Two proposed lower bounds for one electron and charges 1/2 and 1/4 at R = 6.6

In atomic units and in the continuum, h = −∇²/2 − 1/(2r₁) − 1/(4r₂), with the centres fixed 6.6 apart. E is its lowest level.
Test these claims.
(a) By Teller's theorem the total energy, with the repulsion (1/8)/6.6, is at least that of the separated parts, so E ≥ −1/8 − (1/8)/6.6.
(b) exp(−r₁/2 − r₂/4) has the local energy −5/32 − (1/8)·cos θ, with θ the angle at the electron. Where r₁ = r₂ = 6.6, θ = 60°, and the electron is mostly closer, so E ≥ −5/32 − 1/16.

Final and intermediate bounds are rounded outwards (lower ones down, upper ones up), with their coefficients and those of P rounded in the safe direction. The gap comes from the printed bounds.

1. A bound that holds. Put ξ = (r₁ + r₂)/6.6, η = (r₂ − r₁)/6.6, x = (1 − η)/2 and ψ = (ξ + c)^σ·e^(βη − pξ)P(x), with σ = 4.95/(2p) − 1. Then hψ/ψ + 2p²/6.6² = (GP/P − f)/(2r₁r₂), where y = 1/(ξ + c),
f = σ[2pc + σ + 1 − 2(p(c² − 1) + cσ)y + (σ − 1)(c² − 1)y²] and GP = x(1 − x)(4(p² − β²)P + 4βP′ − P″) + (1 − 2x)((2β − 1.65)P − P′).
By Barta's inequality, P > 0 and GP ≥ P·max f prove that h is at least −2p²/R², with R the distance between the centres. P comes from the power series, and a polynomial is nonnegative on [0, 1] if its coefficients' running sums are.
At p = 1.91, σ = 4.95/3.82 − 1 ≈ 0.29581, and c = 0.9 gives f ≤ 1.401 + 0.058y + 0.040y² ≤ 1.443 for 0 < y ≤ 1/1.9.
With β = 1.2, P = 1 − 0.7x + 0.76x² + 0.08x³ + 0.4x⁴ + 0.33x⁵ has GP − 1.443P = 0.007 + 0.0175x + 0.00424x² + 0.115864x³ − 0.125232x⁴ + 12.137678x⁵ − 9.033268x⁶ − 2.914692x⁷, with running sums 0.007, 0.0245, 0.02874, 0.144604, 0.019372, 12.15705, 3.123782, 0.20909.
So E ≥ −2·1.91²/6.6² ≥ −0.16750.

2. A trial state. Take e^(−1.77ξ)Y with Y = 1 + 1.2η + 1.3η² + 0.6η³. The volume element is (ξ² − η²)dξ dη. So for charges Z₁ and Z₂ and a decay rate w in ξ, ⟨h⟩ = 2⟨w²(ξ² − 1) + (1 − η²)Y′²/Y² − R(Z₁ + Z₂)ξ − R(Z₁ − Z₂)η⟩/(R²⟨ξ² − η²⟩), with separate averages over ξ and η. The weight e^(−3.54ξ) on ξ > 1 gives ⟨ξ⟩ = 227/177 and ⟨ξ²⟩ = 54029/31329. Also
Y² = 1 + 2.4η + 4.04η² + 4.32η³ + 3.13η⁴ + 1.56η⁵ + 0.36η⁶ and (1 − η²)Y′² = 1.44 + 6.24η + 9.64η² + 3.12η³ − 7.84η⁴ − 9.36η⁵ − 3.24η⁶.
The weight Y² has mean 31753/10500 on |η| < 1, and gives ⟨η⟩ = 19812/31753, ⟨η²⟩ = 17099/31753 and ⟨(1 − η²)Y′²/Y²⟩ = 27536/31753. So
⟨h⟩ ≈ 2(1.77²·0.72457 + 0.867194 − 4.95·1.28249 − 1.65·0.623941)/(6.6²(1.72457 − 0.538500)), and ⟨h⟩ ≤ −0.16415.

3. The claims.
(a) comes to −0.14394 (rounded down), and is false: the trial state lies at least 0.02021 below it. Teller's theorem is about the Thomas–Fermi functional, not the Schrödinger equation.
(b) comes to −0.21875. That's true, as E ≥ −0.16750, but the argument fails. Barta's bound needs the least local energy anywhere, however unlikely the place. On the axis beyond either centre θ = 0, which gives −9/32.

Result: −0.16750 ≤ E ≤ −0.16415. The gap is 2.0% of the trial state's total binding, 0.16415.